Lower bounds from smaller clusters, for charges (−1, −1, −1, +4) of masses (10, 10, 2, 1)

Four point charges move in continuous three-dimensional space, with H = Σ pᵢ²/2mᵢ + Σᵢ<ⱼ qᵢqⱼ/rᵢⱼ and ħ = 1. Particles 1 to 4 have charges −1, −1, −1, +4 and masses 10, 10, 2, 1. E is the bottom of the spectrum, at zero total momentum, with identical particles symmetric in space. Labels such as 14 name groups of particles. Bound E by splitting H.

Bounds are rounded outwards (lower ones down, upper ones up). Gaps, and percentages of them, come from the printed numbers.

If H is split into pieces, E is at least the sum of their ground energies. An attraction −g/r with kinetic energy νk²/2, where the momentum k is conjugate to the separation, has the ground energy −g²/(2ν). An isolated pair has ν = 1/mᵢ + 1/mⱼ:
attracting pairs | g | ν | energy alone
14, 24 | 4 | 1.1 | −80/11
34 | 4 | 1.5 | −16/3

Drop the repulsions (12, 13, 23) and divide each particle's kinetic energy equally among its attractions. Rounded down, the pairs get ν₁₄ = ν₂₄ = 13/30; ν₃₄ = 5/6, so E ≥ −½[2 × 16/(13/30) + 16/(5/6)] ≥ −46.524. Better, particle 4 gives 0.46 to 14, 0.47 to 24 and 0.07 to 34. Then ν₁₄ = 0.56; ν₂₄ = ν₃₄ = 0.57, and E ≥ −½[16/0.56 + 2 × 16/0.57] ≥ −42.356.

At zero total momentum p₁ can be eliminated, and any combination Σcₙpₙ with cⱼ − cᵢ = 1 (and c₁ = 0) is conjugate to the separation of i and j. A semidefinite program picks
k₁₄ = 0.37p₂ + 0.41p₃ + p₄, ν₁₄ = 0.718
k₂₄ = −0.37p₂ + 0.04p₃ + 0.63p₄, ν₂₄ = 0.718
k₃₄ = −0.69p₃ + 0.31p₄, ν₃₄ = 0.994
To three decimals, Σνk² is 0.197p₂² + 0.595p₃² + 1.098p₄² + 0.197p₂·p₃ + 0.197p₂·p₄ + 0.2p₃·p₄, and twice the kinetic energy is 0.2p₂² + 0.6p₃² + 1.1p₄² + 0.2p₂·p₃ + 0.2p₂·p₄ + 0.2p₃·p₄. Unrounded, the latter minus the former is positive semidefinite. So E ≥ −½[2 × 16/0.718 + 16/0.994] ≥ −30.333.

A triple can also keep part of a repulsion. Each takes a positive part of the kinetic form, which fixes its three ν (rounded here, with their shares of the isolated values; the rest of each is spent in triples that lack that pair). Its energy is at least inf (hφ)/φ for its Hamiltonian h and any φ > 0 (Barta). Here log φ is a polynomial of 255 terms in compactified distances, and Bernstein expansions verify the infimum. With optimized shares:
124: potential −2.92/r₁₄ − 2.92/r₂₄ + 1/r₁₂, with ν₁₄ = 0.7660 (70%), ν₂₄ = 0.7660 (70%), ν₁₂ = 0.1119 (56%). Its pair 14 alone would have −5.566, and the triple is above −10.7938.
134 (and likewise 234): potential −1.08/r₁₄ − 2/r₃₄ + 1/r₁₃, with ν₁₄ = 0.2472 (22%), ν₃₄ = 0.6073 (40%), ν₁₃ = 0.1941 (32%). Its pair 34 alone would have −3.293, and the triple is above −3.9735.
So E ≥ −10.7938 − 2 × 3.9735 ≥ −18.741.

From above, 200 correlated Gaussians give E ≤ −18.103, in ball arithmetic. Relative to that energy:
pieces | E ≥ | gap | seconds
pairs, equal shares | −46.524 | 157% | –
pairs, tuned shares | −42.356 | 134% | –
pairs, mixed momenta | −30.333 | 68% | 0.02
triples | −18.741 | 3.5% | 64
Thus −18.741 ≤ E ≤ −18.103, from the row for triples. Triples close 95% of the gap that pairs leave.

The rest is uncertified. The triples' own trial energies add up to −18.686, so up to about 8.6% of their gap comes from bounding them, and the rest from the splitting. With the repulsions dropped, the best triples would give about −29.2. In the Gaussian state the repulsion is 3.65 (12) and 4.58 (13, 23), or 67% of the pairs' gap of 12.230. Each triple's mean in that state exceeds its bound. The last column is the loss, relative to |E|, of the best splitting without that triple and its copies.
triple | mean | excess, over all copies | loss without it
124 | −10.6093 | 0.1845 | 26%
134 (×2) | −3.7469 | 0.4532 | 32%

The relaxations' optimal ⟨1/r⟩, beside the Gaussian state's:
pairs | coupling | pairs' optimum | triples' optimum | Gaussians
12 | +1 | dropped | 3.6 | 3.65
13, 23 | +1 | dropped | 2.2 | 2.29
14, 24 | −4 | 5.57 | 4.3 | 4.26
34 | −4 | 4.02 | 2.7 | 2.59